Building a superpotential for a charge with two screening lengths in two dimensions, one function at a time

In the continuum in two dimensions, H = −½∇² + V(r) in atomic units, with V(r) = −(30e^(−r) + 2e^(−10r))/r. Bound the lowest level E with m = 0 and with |m| = 1 by factorizing H. Errors are relative to the binding energy.

Bounds are rounded outwards (lower ones down, upper ones up). Errors come from the printed numbers, unless stated otherwise.

For m = 0 and any φ(r), let A = d/dr − 1/(2r) + φ. On reduced radial functions H = ½A†A + L, where L = V + ½(φ′ + φ/r − φ²), so E ≥ inf L (Barta), as A†A ≥ 0. If the solution of Au = 0 has a finite norm and energy, it gives the upper bound ⟨L⟩. Maximizing inf L is a convex problem. Of 27 candidate terms, each step adds the one that does best and can be rounded and proved in interval arithmetic, with near ties going to the shorter formula. A few of the others, picked by rank, are compared with it, using unrounded and uncertified optima. The tables give each step's bounds, L at a few radii, and the time to round and prove the lower bound. Errors are measured from the middle of the node count's interval.

1. Alone, a constant leaves an error of 2.4%. Using 1/(0.05 + r) instead would make it 12 times as large, and using e^(−20r) instead would make it 13 times as large. With φ = 64, L = 32/r − 2048 − 30e^(−r)/r − 2e^(−10r)/r ≥ −2048, tightest at r = ∞. Here u = √r exp(−64r).
2. Adding 1/(0.05 + r) removes 89% of the error. That gain would be 98% as large with e^(−20r), under 1% with r/(0.0001 + r²) and under 1% with 1/r. With φ = 63.32 + 0.04/(0.05 + r), L = 31.66/r − 2004.7112 + 0.02/(r(0.05 + r)) − 2.5328/(0.05 + r) − 0.0208/(0.05 + r)² − 30e^(−r)/r − 2e^(−10r)/r ≥ −2004.9, tightest at r ≈ 0.0078 and ∞. Here u = √r (0.05 + r)^(−0.04) exp(−63.32r).
3. Adding r e^(−20r) removes 96% of the error. That gain would be 94% as large with r/(0.0025 + r²), 88% with r/√(0.0004 + r²) and under 1% with 1/√r. With φ = 63.24 + 0.03802/(0.05 + r) + 13.2r e^(−20r), L = 31.62/r − 1999.6488 + 0.01901/(r(0.05 + r)) − 2.4043848/(0.05 + r) − 0.0197327602/(0.05 + r)² − 30e^(−r)/r − 2e^(−10r)/r + 13.2e^(−20r) − 966.768r e^(−20r) − 0.501864r e^(−20r)/(0.05 + r) − 87.12r²e^(−40r) ≥ −1999.87, tightest at r ≈ 0.017.
4. Adding r e^(−2500r²) removes 37% of the error. That gain would be 131% as large with r/√(0.0004 + r²) (which couldn't be rounded and proved). With φ = 63.24 + 0.03804/(0.05 + r) + 13.8r e^(−20r) − 0.58r e^(−2500r²), φ′ = −15.216/(1 + 20r)² + 69(0.2 − 4r)e^(−20r) + (2900r² − 0.58)e^(−2500r²) and L ≥ −1999.8, tightest at r ≈ 0.0038 and 0.024.

A validated node count gives −1999.68228 < E < −1999.68226.
step | lower | error | upper | error | L(0.0008) | L(0.0053) | L(0.013) | L(0.026) | L(0.06) | time
1 | −2048 | 2.4% | −1999.68183 | 0.000022% | −1998 | −1999 | −1999 | −2001 | −2004 | 10 ms
2 | −2004.9 | 0.26% | −1999.6789 | 0.00017% | −1945.6 | −2003.8 | −2003.3 | −1997.4 | −1987.9 | 80 ms
3 | −1999.87 | 0.0094% | −1999.68214 | 6.5×10⁻⁶% | −1999.73 | −1999.80 | −1999.85 | −1999.69 | −1996.04 | 0.1 s
4 | −1999.8 | 0.0059% | −1999.682192 | 3.9×10⁻⁶% | −1999.51 | −1999.78 | −1999.74 | −1999.78 | −1996.67 | 0.3 s

Refitting without one term multiplies the final unrounded error by 110 (a constant), 450 (1/(0.05 + r)), 20 (r e^(−20r)) and 1.6 (r e^(−2500r²)).

For |m| = 1, L = V + ½(φ′ + 3φ/r − φ²).

1. Alone, 1/(0.2 + r) leaves an error of 22%. Using a constant instead would make it 1.1 times as large, and using e^(−5r) instead would make it 1.3 times as large. With φ = 6/(0.2 + r), L = 9/(r(0.2 + r)) − 21/(0.2 + r)² − 30e^(−r)/r − 2e^(−10r)/r ≥ −226, tightest at r ≈ 0.070. Here u = r^(3/2) (0.2 + r)⁻⁶.
2. Adding a constant removes 95% of the error. That gain would be 99.8% as large with r/√(0.04 + r²). With φ = 0.47/(0.2 + r) + 19.36, L = 29.04/r − 187.4048 + 0.705/(r(0.2 + r)) − 9.0992/(0.2 + r) − 0.34545/(0.2 + r)² − 30e^(−r)/r − 2e^(−10r)/r ≥ −187.6, tightest at r ≈ 0.064 and ∞. Here u = r^(3/2) (0.2 + r)^(−0.47) exp(−19.36r).
3. Adding r e^(−5r) removes 94% of the error. That gain would be 99.6% as large with r/(0.04 + r²). With φ = 0.413/(0.2 + r) + 19.272 + 5.9r e^(−5r), L = 28.908/r − 185.704992 + 0.6195/(r(0.2 + r)) − 7.959336/(0.2 + r) − 0.2917845/(0.2 + r)² − 30e^(−r)/r + 11.8e^(−5r) − 128.4548r e^(−5r) − 2.4367r e^(−5r)/(0.2 + r) − 2e^(−10r)/r − 17.405r²e^(−10r) ≥ −185.76, tightest at r ≈ 0.019 and 0.092.

A validated node count gives −185.634433 < E < −185.634431.
step | lower | error | upper | error | L(0.02) | L(0.048) | L(0.087) | L(0.14) | L(0.3) | time
1 | −226 | 22% | −177.9 | 4.2% | 59 | −207 | −220 | −182 | −98 | 20 ms
2 | −187.6 | 1.1% | −185.623 | 0.0062% | −175.8 | −187.0 | −187.0 | −184.7 | −179.9 | 50 ms
3 | −185.76 | 0.068% | −185.63384 | 0.00032% | −185.74 | −185.71 | −185.75 | −185.61 | −183.08 | 0.1 s

These factorizations alone put the excitation energy between 1813.92 and 1814.17.